Conditions for an energy difference from 2-RDM bounds: 4 electrons in 6 orbitals of BeO at 1.80 Å

BeO, with its nuclei 1.80 Å apart along z. We keep 4 electrons in 6 delocalized RHF/cc-pVTZ orbitals, named by their main parts, and freeze the other 8. Filled in the mean field: 1 = σ(Be–O), 2 = px(O). Empty: 3 = σ*(Be–O) − pz(Be), 4 = px(Be), 5 = py(Be), 6 = σ*(Be–O) + pz(Be).

H = Σ h_pq E_pq + ½ Σ (pq|rs)(E_pq E_rs − δ_qr E_ps), where E_pq = a_p†a_q + b_p†b_q, and a and b annihilate up and down electrons. Our bounds are for this finite model, defined by these rounded integrals, with h_pq = h_qp, (pq|rs) = (qp|rs) = (rs|pq) and all others zero. All energies are in millihartree.
h11 = −1806, h22 = −1998, h33 = −1313, h44 = −1073, h55 = −1091, h66 = −1317, h13 = 414, h16 = 248, h24 = 201, h36 = −296
(11|11) = 460, (11|22) = 458, (11|33) = 354, (11|44) = 336, (11|55) = 336, (11|66) = 434, (22|22) = 699, (22|33) = 337, (22|44) = 291, (22|55) = 280, (22|66) = 459, (33|33) = 372, (33|44) = 321, (33|55) = 321, (33|66) = 340, (44|44) = 358, (44|55) = 322, (44|66) = 319, (55|55) = 358, (55|66) = 319, (66|66) = 426
(12|12) = 28, (13|13) = 103, (14|14) = 39, (15|15) = 39, (16|16) = 89, (23|23) = 11, (24|24) = 44, (25|25) = 4, (26|26) = 22, (34|34) = 31, (35|35) = 31, (36|36) = 64, (45|45) = 18, (46|46) = 24, (56|56) = 24
(11|13) = −94, (11|16) = −32, (11|24) = −33, (11|36) = 55, (22|13) = −166, (22|16) = −113, (22|24) = −122, (22|36) = 123, (33|13) = −5, (33|16) = −29, (33|24) = −14, (33|36) = −1, (44|13) = 12, (44|16) = 27, (44|24) = 14, (44|36) = −8, (55|13) = 12, (55|16) = 27, (55|24) = 8, (55|36) = −8, (66|13) = −92, (66|16) = −45, (66|24) = −41, (66|36) = 61
(12|14) = 12, (12|23) = −13, (12|26) = −11, (12|34) = 9, (12|46) = 18, (13|16) = 53, (13|24) = 47, (13|36) = −72, (14|23) = 4, (14|26) = 13, (14|34) = 27, (14|46) = 22, (15|35) = 27, (15|56) = 22, (16|24) = 47, (16|36) = −50, (23|26) = 8, (23|34) = 1, (23|46) = −4, (24|36) = −38, (25|45) = 3, (26|34) = 1, (26|46) = 2, (34|46) = 8, (35|56) = 8

Let Δ be the energy of the lowest doublet with 3 electrons less that of the lowest singlet with 4, which is an ionization energy within these orbitals. The difference of two lower bounds only estimates Δ. A rigorous window takes each lower bound against the other state's upper bound, so its width is the sum of the two gaps. Which conditions narrow it? The variational 2-RDM (two-electron reduced density matrix) lower bound, or bootstrap, is a semidefinite program. Its unknowns are the one- and two-body moments (expectation values), and it minimizes ⟨H⟩ under conditions that the true state meets. The moments that it finds, the minimizer, need not be those of any state. They can be taken real, and averaged over spin rotations and the changes of orbitals' signs that leave H unchanged. For an open shell, averaging over rotations makes the program smaller but the bound weaker. We start with the sum rules ⟨N⟩ = 4, ⟨E_pq N⟩ = 4⟨E_pq⟩ and ⟨S²⟩ = 0 for the singlet, or ⟨N⟩ = 3, ⟨E_pq N⟩ = 3⟨E_pq⟩ and ⟨S²⟩ = ¾ for the doublet, and with ⟨O†O⟩ ≥ 0 for every O that removes two electrons (the P condition), adds two (Q) or moves one (G). At each step we try further conditions, going on to larger ones, up to a limit, if none gains much. We shortlist them by their results, and from that list keep for both states the cheapest that narrows the window at least half as much as the best. Where a cost differs between the states we give the larger.

For orbital 1, say, α1 = a1†a1, β1 = b1†b1, α1′ = 1 − α1, n1 = E11, q1 = n1 − 1, S1 is its spin, and s1 and d1 project on single and double occupation. Numbers are computed in floating point unless they are called proved. Proved bounds are rounded outwards. Unproved energies and gains can be off by 1 in their last digit, as we round them so that they add up. Working uses the printed numbers, an expectation value given without working uses the unrounded moments, and a 0 may be a small number rounded.

The upper bounds come from trial states. Their main configurations are given as the number of electrons in each orbital, with their weights rounded down.
With 4 electrons, the lowest singlet eigenvector is at −4764.023, with 211000 79.0%, 112000 13.9%, 111001 4.0%, 201100 1.0%, 210001 0.97%, 011002 0.26%.
With 3 electrons, the lowest doublet eigenvector is at −4428.134, with 210000 75.9%, 111000 17.8%, 110001 3.9%, 200100 1.0%, 010002 0.66%, 012000 0.14%.
They put Δ at 335.889.

Step 1. P, Q and G leave gaps of 5.022 and 1.431. So the difference of the two lower bounds has an error of +3.591, and the window on Δ has width 6.453.

We look at the singlet. We show a few of the moments, rounded, in units of 10⁻⁴. We mostly pick ones that differ a lot from the trial state's, or that a test below depends on.
moment | meaning | trial state | minimizer
d4 | px(Be) doubly occupied | 14 | 45
q2 | excess electrons in px(O) | −127 | 398
q3 | excess electrons in orbital 3 | 1277 | 525
s2 | px(O) singly occupied | 9872 | 9361
S2·S4 | spin correlation of px(O) and px(Be) | 0 | −96
E31E42 | electrons from σ(Be–O) to orbital 3 and from px(O) to px(Be) | 279 | −244
E61E42 | electrons from σ(Be–O) to orbital 6 and from px(O) to px(Be) | −156 | −696
Against the trial state, the minimizer changes the terms of H that move no electrons by +1.27. Among the others, it saves most on moving two electrons from σ(Be–O) and px(O) to px(Be) and orbital 6 (−5.14), then two electrons from σ(Be–O) and px(O) to orbital 3 and px(Be) (−4.64), then a pair from σ(Be–O) to orbital 3 (−3.16).

To find the numbered tests, we scan thousands of simple inequalities at the minimizer, and pick a few that it breaks, favouring short ones with a large estimated gain.

Erdahl's T2 condition is ⟨O†O + OO†⟩ ≥ 0 for any sum O of products of a creator followed by two annihilators. The three-body terms cancel.
(1) This tests the amplitude for moving an electron from px(O) to px(Be) with the T2 operators u = b4†a2a4 and v = b2†a2a4, writing (u,v) for ⟨u†v + vu†⟩.
(u,u) = ⟨α2α4β4′ + α2′α4′β4⟩ = ⟨β4 + α2α4 − α2β4 − α4β4⟩ = 130 + 0 − 64 − 45 = 21
(v,v) = ⟨α2β2′α4 + α2′β2α4′⟩ = ⟨β2 − α2β2 + α2α4 − β2α4⟩ = 5199 − 519 + 0 − 64 = 4616
(u,v) = ⟨b4†b2 − b4†b2α2 − b4†b2α4⟩ = −345 − 120 − (−24) = −441
For O = 11u + v, (O,O) = 121(21) + 4616 + 22(−441) = −2545, which is impossible. The trial state gives 952.

We look at the doublet.
moment | meaning | trial state | minimizer
S1·S2 | spin correlation of σ(Be–O) and px(O) | −295 | −359
S1·S6 | spin correlation of σ(Be–O) and orbital 6 | −269 | −275
S2·S6 | spin correlation of px(O) and orbital 6 | 68 | 138
E31E42 | electrons from σ(Be–O) to orbital 3 and from px(O) to px(Be) | 180 | 80
E61E42 | electrons from σ(Be–O) to orbital 6 and from px(O) to px(Be) | −283 | −429
Against the trial state, the minimizer changes the terms of H that move no electrons by +0.10. Among the others, it saves most on moving two electrons from σ(Be–O) and px(O) to px(Be) and orbital 6 (−1.55), then two electrons from σ(Be–O) and px(O) to orbital 3 and px(Be) (−0.94).

(2) W = 3 S1·S6 − 5 S2·S6 vanishes unless orbital 6 has an unpaired electron. If only orbital 1 has one too, W ≥ −9/4, and if only 2 has, W ≥ −5/4. If both have, W is −½ in the quartet and −3 or 4 in the doublets. So W ≥ −3 s6.
⟨3 s6 + 3 S1·S6 − 5 S2·S6⟩ = 3(416) + 3(−275) − 5(138) = −267, which is impossible. The trial state gives 103. Mixing in 267/370 ≈ 72% of the trial state would repair it, so alone it can close at most that much of the gap.

T2′ extends T2 by letting each of its two squares add its own single annihilators, on any of the same orbitals, to O. Braces limit O to some orbitals. Three sets in braces give the orbitals for each of O's three factors. We can ask that a few orbitals have a positive reduced density matrix, with only the electron numbers and spins that the other orbitals can complete. Its higher moments are new unknowns, shared with any other condition on those orbitals.
A condition's cost is its number of Lagrange multipliers: one for an equation or inequality, and r(r + 1)/2 for each spin block with r rows, which makes 2034 for P, Q and G. Its gain is the rise in the bound when we add it and solve again.
To search for good orbitals for a type of condition, we estimate the gains of many choices for one state, solve with up to three of the most promising, and list the best for that state. Other candidates may just take the orbitals of a numbered test. In all we solve with 15 conditions, and list 8.
condition | cost | singlet's gain | doublet's gain | error | width
(2) alone | 1 | 0.000 | 0.282 | +3.873 | 6.171
(1) for every choice of orbitals | 30 | 0.219 | 0.000 | +3.372 | 6.234
T2 on {2,4} | 39 | 0.220 | 0.000 | +3.371 | 6.233
T2′ on {2,4} | 81 | 0.220 | 0.000 | +3.371 | 6.233
density matrix of {1,3,6} | 91 | 1.740 | 0.160 | +2.011 | 4.553
density matrix of {1,2,6} | 91 | 0.020 | 0.956 | +4.527 | 5.477
T2 on {1,2,4}†{4}{2,6} | 99 | 0.279 | 0.000 | +3.312 | 6.174
T2′ on {1,3,6}†{2}{1,3,6} | 396 | 0.216 | 0.801 | +4.176 | 5.436
We keep the density matrix of {1,3,6}, and the gaps become 3.282 and 1.271.

Step 2. The singlet has the larger gap.
moment | meaning | trial state | minimizer
q2 | excess electrons in px(O) | −127 | 574
q3 | excess electrons in orbital 3 | 1277 | 349
s2 | px(O) singly occupied | 9872 | 9212
E31E42 | electrons from σ(Be–O) to orbital 3 and from px(O) to px(Be) | 279 | −383
E61E42 | electrons from σ(Be–O) to orbital 6 and from px(O) to px(Be) | −156 | −764

T1 is like T2, but for products of three annihilators. The negative eigenvalues of the whole T1 matrix, over spin orbitals, add up to −396 in those units, with most weight on products of the orbitals 223 (15%), 224 (14%), 234 (11%) and 136 (8%). Those of T2 add up to −2539, led by 4†24 (5%), 4†16 (5%), 2†16 (4%) and 4†14 (4%).

(3) This tests the amplitude for moving two electrons from orbital 3 and px(Be) to px(O) and orbital 6 with the T2 operators u = b2†a1a3, v = b2†a1a6 and w = b4†a1a6.
(u,u) = ⟨α1β2′α3 + α1′β2α3′⟩ = ⟨α3 + α1′β2 − α1′α3 − β2α3⟩ = 5174 + 143 − 762 − 4495 = 60
(v,v) = ⟨α1β2′α6 + α1′β2α6′⟩ = ⟨α6 + α1′β2 − α1′α6 − β2α6⟩ = 335 + 143 − 281 − 178 = 19
(w,w) = ⟨α1β4′α6 + α1′β4α6′⟩ = ⟨α6 + α1′β4 − α1′α6 − β4α6⟩ = 335 + 76 − 281 − 36 = 94
(u,v) = ⟨a6†a3 − a6†a3α1′ − a6†a3β2⟩ = 709 − 297 − 440 = −28
(u,w) = ⟨−a6†b2†b4a3⟩ = 56
(v,w) = ⟨b4†b2α1′ − b4†b2α6⟩ = 28 − 3 = 25
For O = u + v − w, (O,O) = 60 + 19 + 94 + 2(−28) − 2(56) − 2(25) = −45, which is impossible. The trial state gives 14.9.

We solve with 24 conditions, and list 9.
condition | cost | singlet's gain | doublet's gain | error | width
(3) with any coefficients | 6 | 0.110 | 0.000 | +1.901 | 4.443
T2′ on {2,4} | 81 | 0.122 | 0.000 | +1.889 | 4.431
T2 on {2,4}†{1,6}{3,6} | 126 | 0.258 | 0.748 | +2.501 | 3.547
T2′ on {1,3,6}†{2}{1,3,6} | 396 | 0.213 | 0.881 | +2.679 | 3.459
T1 on {1,2}{2,3,4}{1,2,4,6} | 423 | 0.587 | 0.805 | +2.229 | 3.161
T2′ on {1,2,4,6}†{2}{1,2,4} | 442 | 0.203 | 0.117 | +1.925 | 4.233
T1 on {1,2,3,4,6} | 875 | 1.013 | 1.065 | +2.063 | 2.475
T2 on {2,4}†{1,3,6}{1,2,3,4} | 991 | 0.387 | 0.864 | +2.488 | 3.302
T2′ on {1,2,3,4,6}†{1,2}{2,4} | 1155 | 0.543 | 0.172 | +1.640 | 3.838
We keep T2′ on {1,3,6}†{2}{1,3,6}, and the gaps become 3.069 and 0.390. The window is narrower, but the two errors cancel less well than before.

Step 3. The singlet has the larger gap.
moment | meaning | trial state | minimizer
d5 | py(Be) doubly occupied | 14 | 17
q2 | excess electrons in px(O) | −127 | 566
q3 | excess electrons in orbital 3 | 1277 | 362
S2·S4 | spin correlation of px(O) and px(Be) | 0 | −103
E31E42 | electrons from σ(Be–O) to orbital 3 and from px(O) to px(Be) | 279 | −440

(4) X = β1′ + α5 − β5 takes integer values, so X(X − 1) ≥ 0.
⟨½X(X − 1)⟩ = ⟨β5 + β1′α5 − β1′β5 − α5β5⟩ = 17 + 13 − 15 − 17 = −2, which is impossible. The trial state gives 0.

(5) This tests the amplitude for moving an electron from px(O) to px(Be) with the T2 operators u = b4†a2a4, v = b3†a2a3 and w = b3†a3a4.
(u,u) = ⟨α2α4β4′ + α2′α4′β4⟩ = ⟨β4 + α2α4 − α2β4 − α4β4⟩ = 143 + 1 − 70 − 41 = 33
(v,v) = ⟨α2α3β3′ + α2′α3′β3⟩ = ⟨β3 + α2α3 − α2β3 − α3β3⟩ = 5181 + 628 − 4499 − 1248 = 62
(w,w) = ⟨α3β3′α4 + α3′β3α4′⟩ = ⟨β3 − α3β3 + α3α4 − β3α4⟩ = 5181 − 1248 + 37 − 70 = 3900
(u,v) = ⟨−a3†b4†b3a4⟩ = −33
(u,w) = ⟨−a3†b4†b3a2⟩ = 412
(v,w) = ⟨−a4†a2α3 + a4†a2β3⟩ = −(−4) + (−416) = −412
For O = 8u − 2v − w, (O,O) = 64(33) + 4(62) + 3900 − 32(−33) − 16(412) + 4(−412) = −924, which is impossible. The trial state gives 980.

We solve with 11 conditions, and list 5.
condition | cost | singlet's gain | doublet's gain | error | width
(4) for every choice of orbitals | 30 | 0.010 | 0.000 | +2.669 | 3.449
density matrix of {1,2,4} | 91 | 0.204 | 0.119 | +2.594 | 3.136
density matrix of {2,3,4} | 91 | 0.140 | 0.032 | +2.571 | 3.287
T2 on {2,3,4}†{1,3}{2,3,6} | 681 | 0.316 | 0.000 | +2.363 | 3.143
T1 on {1,2,3,4,6} | 875 | 0.976 | 0.189 | +1.892 | 2.294
We keep T1 on {1,2,3,4,6}, and the gaps become 2.093 and 0.201.

Step 4. The singlet has the larger gap. The unit is now 10⁻⁵.
moment | meaning | trial state | minimizer
d5 | py(Be) doubly occupied | 138 | 193
q2 | excess electrons in px(O) | −1274 | 2958
s2 | px(O) singly occupied | 98719 | 94452
S5·S6 | spin correlation of py(Be) and orbital 6 | 0 | 11
E61E42 | electrons from σ(Be–O) to orbital 6 and from px(O) to px(Be) | −1564 | −5927

(6) The spin of orbital 6 can couple to py(Be) only while that holds one electron, and S5·S6 is −¾ in a singlet and ¼ in a triplet. So S5·S6 ≤ ¼ s5.
⟨¼ s5 − S5·S6⟩ = ¼(3) − 11 = −10.25, which is impossible. The trial state gives 0.

(7) The spin of py(Be) can't pair fully with σ(Be–O) and px(O) at once. They have spin j ≤ 1, and its product with a spin ½ is at least −(j + 1)/2. So S5·(S1 + S2) ≥ −s5.
⟨s5 + S1·S5 + S2·S5⟩ = 3 + (−38) + (−1) = −36, which is impossible. The trial state gives 0.

Doublet or quartet limits O to that spin.
We solve with 22 conditions, and list 10. From a long list like this one we also drop some at random, but never the best of all for that state.
condition | cost | singlet's gain | doublet's gain | error | width
(6) alone | 1 | 0.015 | 0.000 | +1.877 | 2.279
(6) for every choice of orbitals | 30 | 0.019 | 0.008 | +1.881 | 2.267
(7) for every choice of orbitals | 60 | 0.019 | 0.000 | +1.873 | 2.275
density matrix of {2,3,4,6} | 507 | 0.539 | 0.083 | +1.436 | 1.672
T2′ on {2,3,4} | 606 | 0.031 | 0.000 | +1.861 | 2.263
quartet T2 on {1,3,4,6}†{1,3,4,6}{2,3,4,6} | 820 | 0.412 | 0.037 | +1.517 | 1.845
density matrices of {1,2,3,4} and {2,3,4,6} | 1014 | 1.092 | 0.135 | +0.935 | 1.067
T2 on {1,3,4}†{2,3,4}{2,4,6} | 1074 | 0.064 | 0.008 | +1.836 | 2.222
T2′ on {1,2,3,4} | 2928 | 0.105 | 0.022 | +1.809 | 2.167
T2 on {1,2,3,4,6}†{2,4,6}{1,2,3,4,6} | 6600 | 0.919 | 0.119 | +1.092 | 1.256
We keep the density matrix of {2,3,4,6}, and the gaps become 1.554 and 0.118.

Step 5. The singlet has the larger gap. The unit is now 10⁻⁴.
moment | meaning | trial state | minimizer
q2 | excess electrons in px(O) | −127 | 235
q3 | excess electrons in orbital 3 | 1277 | 812
s2 | px(O) singly occupied | 9872 | 9522
E41E32 | electrons from σ(Be–O) to px(Be) and from px(O) to orbital 3 | −559 | −204
E61E42 | electrons from σ(Be–O) to orbital 6 and from px(O) to px(Be) | −156 | −504

We solve with 6 conditions, and list 3.
condition | cost | singlet's gain | doublet's gain | error | width
density matrix of {1,2,3,4} | 507 | 0.553 | 0.052 | +0.935 | 1.067
T2′ on {3,5,6} | 606 | 0.006 | 0.000 | +1.430 | 1.666
all of T1 | 2695 | 0.061 | 0.022 | +1.397 | 1.589
We keep the density matrix of {1,2,3,4}, and the gaps become 1.001 and 0.066.

In one more step we find no promising test that differs much from the earlier ones. We solve with 9 conditions, but the one that we would keep narrows the window by only 13%. We stop without it.

For comparison, P, Q and G would leave 3.607 and 0.222 with all of T1 at a cost of 2695, or 0.183 and 0.002 with all of T2′ at a cost of 30201.

For the member of the multiplet with Sz = S, which S₊ annihilates, instead of the average over rotations, P, Q and G alone would cost 5772 and leave an energy gap of 0.018 for the doublet.

For the conditions that we kept, the Lagrange multipliers write H as a constant plus terms with nonnegative expectation values (a sum-of-squares certificate, too long to print). Rounding them and the trial states, checking in exact arithmetic and rounding the result outwards proves −4765.025 ≤ E(singlet) ≤ −4764.023 and −4428.201 ≤ E(doublet) ≤ −4428.134.
So 335.822 ≤ Δ ≤ 336.891.